Smearing bounds for an electron gas in four bands

Point charges Z fill space on a rigid background of charge density −3/(4πr_s³), with Coulomb forces, in Hartree units. We bound the ground-state energy per particle, ε, at r_s = 0.15, 1, 6 and 60.

Species | Fixed share | Z | Principal masses | Statistics
A | 0.2 | 1 | 1 | Fermi, six flavours
B | 0.4 | 1 | 4, 4, 8 | Fermi, eight flavours
C | 0.1 | 1 | 5, 5, 10 | Fermi, six flavours
D | 0.3 | 1 | 8, 8, 40 | Fermi, eight flavours

Bounds are rounded outwards (lower ones down, upper ones up) unless marked ≈, and each species' trial energy is rounded up. Gaps come from the printed numbers.

Following Lieb and Narnhofer, smear each charge over a radius R, with a share Q(y) of it within yR. By Newton's theorem that lowers the repulsion, and with the self-energies Z²α/R added the electrostatic energy is positive. Here α = (1 + ∫₀¹Q²/y² dy)/2. The background costs ZβR²/(2r_s³) more, with β = ∫₀¹y² dQ. The best R = r_s∛(Zα/β) bounds the potential energy by −cZ^(5/3)/r_s, where c = (3/2)∛(α²β).

(a) The density ∝ (1 + y²)(1 − y³) has Q = (40/29)y³ + (24/29)y⁵ − (20/29)y⁶ − (15/29)y⁸, so Q²/y² = (1600/841)y⁴ + (1920/841)y⁶ − (1600/841)y⁷ + (576/841)y⁸ − (2160/841)y⁹ + (400/841)y¹⁰ − (720/841)y¹¹ + (600/841)y¹² + (225/841)y¹⁴. Then 2α = 1 + 320/841 + 1920/5887 − 200/841 + 64/841 − 216/841 + 400/9251 − 60/841 + 600/10933 + 15/841 = 1121924/841841, and β = 24/29 + 120/203 − 15/29 − 12/29 = 99/203. So ∛(α/β) = 1.110 and c ≤ 0.9008.

(b) The density ∝ (1 + 2y²)(1 − y) has Q = (20/9)y³ − (5/3)y⁴ + (8/3)y⁵ − (20/9)y⁶, so Q²/y² = (400/81)y⁴ − (200/27)y⁵ + (395/27)y⁶ − (1520/81)y⁷ + (392/27)y⁸ − (320/27)y⁹ + (400/81)y¹⁰. Then 2α = 1 + 80/81 − 100/81 + 395/189 − 190/81 + 392/243 − 32/27 + 400/891 = 25714/18711, and β = 4/3 − 10/9 + 40/21 − 5/3 = 29/63. So ∛(α/β) = 1.143 and c ≤ 0.9019.

(c) The density ∝ y²(1 + 4y²)(1 − y²)² has Q = (693/248)y⁵ + (495/124)y⁷ − (2695/248)y⁹ + (315/62)y¹¹, so Q²/y² = (480249/61504)y⁸ + (343035/15376)y¹⁰ − (1377585/30752)y¹² − (897435/15376)y¹⁴ + (9757825/61504)y¹⁶ − (848925/7688)y¹⁸ + (99225/3844)y²⁰. Then 2α = 1 + 53361/61504 + 31185/15376 − 1377585/399776 − 59829/15376 + 9757825/1045568 − 848925/146072 + 4725/3844 = 5281584/4035239, and β = 495/248 + 385/124 − 2205/248 + 3465/806 = 205/403. So ∛(α/β) = 1.088 and c ≤ 0.9026.

The uniform ball has α = β = 3/5 and c = 9/10, the best of these. Ideal Fermi seas, with the masses' geometric mean, bound the kinetic energy by (0.2 × 0.18167 + 0.4 × 0.047236 + 0.1 × 0.018167 + 0.3 × 0.014365)/r_s² ≈ 0.061355/r_s². From above, fermions take the best of a Fermi sea, a polarized one and a polarized determinant of Gaussians on a bcc lattice. The species are either mixed but independent, or apart in neutral domains, and the table has each one's energy per particle.

r_s | 0.15 | 1 | 6 | 60
ε ≥, (a) | −3.279 | −0.8395 | −0.1485 | −0.01500
ε ≥, (b) | −3.286 | −0.8406 | −0.1487 | −0.01502
ε ≥, (c) | −3.291 | −0.8413 | −0.1488 | −0.01503
ε ≥, uniform balls | −3.274 | −0.8387 | −0.1483 | −0.01499
A mixed | 6.836 (sea) | −0.0041 (sea) | −0.0420 (crystal) | −0.00728 (crystal)
B mixed | 0.697 (sea) | −0.2319 (polarized) | −0.0805 (crystal) | −0.01006 (crystal)
C mixed | −0.165 (sea) | −0.2229 (crystal) | −0.0560 (crystal) | −0.00651 (crystal)
D mixed | −0.580 (sea) | −0.3524 (crystal) | −0.0830 (crystal) | −0.00946 (crystal)
ε ≤, mixed | 1.456 | −0.2215 | −0.0711 | −0.00896
A apart | 21.492 (sea) | 0.2136 (sea) | −0.0474 (polarized) | −0.01170 (crystal)
B apart | 1.964 (sea) | −0.2231 (polarized) | −0.1027 (crystal) | −0.01345 (crystal)
C apart | 1.653 (sea) | −0.2927 (polarized) | −0.1075 (crystal) | −0.01361 (crystal)
D apart | −0.396 (sea) | −0.4455 (crystal) | −0.1184 (crystal) | −0.01395 (crystal)
ε ≤, apart | 5.131 | −0.2094 | −0.0968 | −0.01326
best gap/(0.9/r_s) | 79% | 69% | 34% | 12%